Casimir bounds for Cr₄Mn₄ as a pair of 4-rings joined by one bond

Sites 1, 3, 5, 7 are Cr³⁺ (s = 3/2); sites 2, 4, 6, 8 are Mn²⁺ (s = 5/2). H = Σ J Sᵢ·Sⱼ over 9 bonds (model values, cm⁻¹):
J = 16 on 1–5
J = 12 on 1–2, 1–4, 2–3, 3–4, 5–6, 5–8, 6–7, 7–8
Bound E₀, the lowest of its 331,776 energies, by splitting H into solvable pieces.

Bounds are rounded outwards (lower ones down, upper ones up). Gaps, the slack and its shares come from the printed numbers.

If H is a sum of pieces, E₀ is at least the sum of their lowest eigenvalues. S(A) sums the spins on the sites A, so S(A)² = Σ s(s+1) + 2Σ Sᵢ·Sⱼ. Two such spins of sizes a and b, coupled to c (written a ⊗ b → c), have S(A)·S(B) = [c(c+1) − a(a+1) − b(b+1)]/2. Images are under the 8 symmetries generated by (6 8), (2 4) and (1 5)(2 6)(3 7)(4 8).

Minimizing each bond, E₀ ≥ −8×12×(3/2)×(5/2 + 1) − 16×(3/2)×(3/2 + 1) = −564. That would need S₁·S(2,4,5) = −2×5.25 − 3.75 = −14.25, below its minimum −11.25.

A star is a site with some of its neighbours. A linear program shares the couplings among stars:
  8 S₁·S(2,4,5) ≥ −8×(3/2)×(13/2 + 1) = −90; likewise S₅·S(1,6,8)
  4 S₁·S(2,4) ≥ −4×(3/2)×(5 + 1) = −36; likewise S₅·S(6,8)
  12 S₃·S(2,4) ≥ −12×(3/2)×(5 + 1) = −108; likewise S₇·S(6,8)
Pairs in several pieces get their full J: 8 + 4 = 12 on 1–2; 2×8 = 16 on 1–5 (and pairs equivalent by symmetry). So E₀ ≥ −2×90 − 2×36 − 2×108 = −468. Bicliques such as S(1,3)·S(2,4) gain nothing.

Any state's mean energy bounds E₀ from above. A collinear state with 2, 4, 5, 7 down satisfies every bond and gives −8×45 − 36 = −396. In a coupled state Sᵢ acts as gᵢS(A) (projection theorem), with g = 1 at first. Joining A to B adds the energy K times the product S(A)·S(B), where K = Σ J gᵢgⱼ over the bonds between them:
  Align S(2,4) to 5: g = 1/2.
  Align S(6,8) to 5: g = 1/2.
  S(2,4) with S₃, 5 ⊗ 3/2 → 7/2: product (15.75 − 30 − 3.75)/2 = −9, K = 2×12×(1/2) = 12, energy −108; g scales by (30 − 9)/15.75 = 4/3 and −1/3.
  S(6,8) with S₇, 5 ⊗ 3/2 → 7/2: product (15.75 − 30 − 3.75)/2 = −9, K = 2×12×(1/2) = 12, energy −108; g scales by (30 − 9)/15.75 = 4/3 and −1/3.
  S₁ with S(6,7,8), 3/2 ⊗ 7/2 → 5: product (30 − 3.75 − 15.75)/2 = 5.25, K = 0, energy 0; g scales by (3.75 + 5.25)/30 = 3/10 and 7/10.
  S(2,3,4) with S₅, 7/2 ⊗ 3/2 → 5: product (30 − 15.75 − 3.75)/2 = 5.25, K = 0, energy 0; g scales by (15.75 + 5.25)/30 = 7/10 and 3/10.
  S(1,6,7,8) with S(2,3,4,5), 5 ⊗ 5 → 0: product (0 − 30 − 30)/2 = −30, K = 4×12×(3/10)×(7/15) + 16×(3/10)×(3/10) = 8.16, energy −244.8.
So E₀ ≤ −2×108 − 244.8 = −460.8, with S = 0.

method | certified E₀ | relative gap to −463.756
9 bonds | ≥ −564.00 | 22%
+ 14 stars | ≥ −468.00 | 0.92%
+ 2 bicliques | ≥ −468.00 | 0.92%
+ mixtures of S(A)², S(B)², S(A)·S(B) (<0.1 s) | ≥ −468.00 | 0.92%
SDP, ⟨O†O⟩ ≥ 0 for O linear in the spins (10 moments, <0.1 s) | ≥ −609.91 | 32%
SDP, O quadratic (109 moments, <0.1 s) | ≥ −463.822 | 0.014%
collinear | ≤ −396.00 | 15%
coupled | ≤ −460.80 | 0.64%
matrix-product state (11 multiplets kept, S = 0, 0.5 s) | ≤ −463.756 | 0

Uncertified ⟨Sᵢ·Sⱼ⟩, averaged over images, in the matrix-product state (coupled state in brackets): −4.38 (−4.20) on 1–2, −2.34 (−2.70) on 1–5, −4.50 (−4.50) on 2–3. The last split's slack, −463.756 + 468 = 4.244, divides among its pieces by how far their means in that state (from unrounded correlations) exceed their minima:
piece | mean | minimum | share with images
8 S₁·S(2,4,5) | −88.88 | −90 | 53%
4 S₁·S(2,4) | −35.06 | −36 | 44%
12 S₃·S(2,4) | −107.935 | −108 | 3%